Ground-state bootstrap of two coupled Kerr oscillators with one- and two-photon driving

Bosonic modes a and b have, with no cut-off on the number of quanta,
  H = a†²a² − a†a − 2(a† + a) + 2b†²b² + 2(b†² + b²) + 2(a†²b + b†a²).
Bound its lowest eigenvalue E₀ on both sides.

Bounds, including derived ones, are rounded outwards (lower ones down, upper ones up). Widths and growth factors come from the printed numbers.

Means are taken in a ground state, averaged over complex conjugation, so they are real. The equations of motion are
  [a, H] = 2a†a² + 4a†b − a − 2
  [b, H] = 4b†b² + 2a² + 4b†
Stationarity, ⟨[O, H]⟩ = 0, gives
  O = a: 2⟨a†a²⟩ + 4⟨b†a⟩ − ⟨a⟩ − 2 = 0
  O = b: 4⟨b†b²⟩ + 2⟨a²⟩ + 4⟨b⟩ = 0
  O = a²: 4⟨a†a³⟩ + 8⟨a†ab⟩ − 4⟨a⟩ + 4⟨b⟩ = 0
  O = a†b: −2⟨a†b†a²⟩ + 4⟨b†²ab⟩ + 2⟨a†a²⟩ − 4⟨b†ab⟩ + 4⟨ab⟩ + ⟨b†a⟩ + 2⟨b⟩ = 0
  O = ab: 2⟨a†a²b⟩ + 4⟨b†ab²⟩ + 2⟨a³⟩ + 4⟨b†²a⟩ − ⟨ab⟩ + 4⟨b†a⟩ − 2⟨b⟩ = 0
No operator lowers the ground energy, so ⟨O†[H, O]⟩ ≥ 0:
  O = a: −2⟨a†²a²⟩ − 4⟨b†a²⟩ + ⟨a†a⟩ + 2⟨a⟩ ≥ 0
  O = a†: 2⟨a†²a²⟩ + 4⟨b†a²⟩ + 3⟨a†a⟩ − 2⟨a⟩ − 1 ≥ 0
  O = b: −4⟨b†²b²⟩ − 2⟨b†a²⟩ − 4⟨b²⟩ ≥ 0
  O = b†: 4⟨b†²b²⟩ + 2⟨b†a²⟩ + 4⟨b²⟩ + 8⟨b†b⟩ ≥ 0
  O = a†a: −8⟨b†a²⟩ + 2⟨a⟩ ≥ 0
  O = a†b: 2⟨a†²b†a²b⟩ − 4⟨a†b†²ab²⟩ − 2⟨a†b†a³⟩ + 4⟨b†²a²b⟩ − 4⟨a†ab²⟩ + 3⟨a†b†ab⟩ − 4⟨b†²b²⟩ − 2⟨b†a²⟩ − 2⟨b†ab⟩ − 4⟨b²⟩ − ⟨b†b⟩ ≥ 0

By themselves, squares O†O with O above degree 2 add nothing, since their leading terms can't cancel. They count in the rows that impose both ⟨O†O⟩ ≥ 0 and ⟨O†[H, O]⟩ ≥ 0. The table has the least and greatest ⟨H⟩ that the constraints allow, for all O up to a degree, from exactly checked semidefinite duals. The width between them is relative to 0.667, the best upper bound's gain over the best coherent state, whose energy is about −16.802.

constraints | free moments | lower | upper | width | seconds
squares only | 37 | −17.886 | none | — | 0.05
both, degree 2 | 55 | −17.878 | −1.148 | 25 | 0.2
both, degree 3 | 126 | −17.494 | −5.608 | 18 | 2
both, degree 4 | 236 | −17.46919 | −6.865 | 16 | 25

A trial state with 30 oscillator states a mode gives E₀ ≤ −17.46898. With constraints left out at degree 3, each bound's distance from the opposite end of the best interval, [−17.46919, −17.46898], grows by the factor in brackets:

restriction | lower | upper
O above degree 2 only annihilates | −17.726 (×10) | −3.056 (×1.2)
O above degree 2 has at most one creation operator | −17.582 (×4.5) | −4.306 (×1.1)
no O above degree 2 mixes modes | −17.651 (×7.3) | −3.949 (×1.1)
⟨O†[H, O]⟩ ≥ 0 only to degree 2, stationarity kept | −17.524 (×2.2) | −4.610 (×1.1)
⟨O†O⟩ only to degree 2 | −17.798 (×13) | −2.995 (×1.2)

With ⟨H⟩ at most the trial state's energy, the constraints bound other means, beside uncertified values.

mean of | certified at degree 3 | an optimum with squares only
a†a | [4.040, 4.069] | 4.16
b†b | [2.394, 2.425] | 2.45
a†²a² | [15.46, 15.74] | 15.77
a† + a | [3.084, 3.119] | 3.09
a†² + a² | [1.43, 1.58] | 1.51
a†b + b†a | [−4.355, −4.278] | −4.31
a†b† + ab | [3.26, 3.46] | 3.28
a†b†ab | [9.24, 9.47] | 9.75

The best coherent state, rounded to a = 1.5 − 1.3i and b = −0.1 + 1.5i, gives E₀ ≤ −16.785. The ratio ⟨a†²a²⟩/⟨a†a⟩² is in [0.933, 0.965], so the number distribution is narrower than Poisson's. The covariance of a†a and b†b is negative, in [−0.63, −0.20].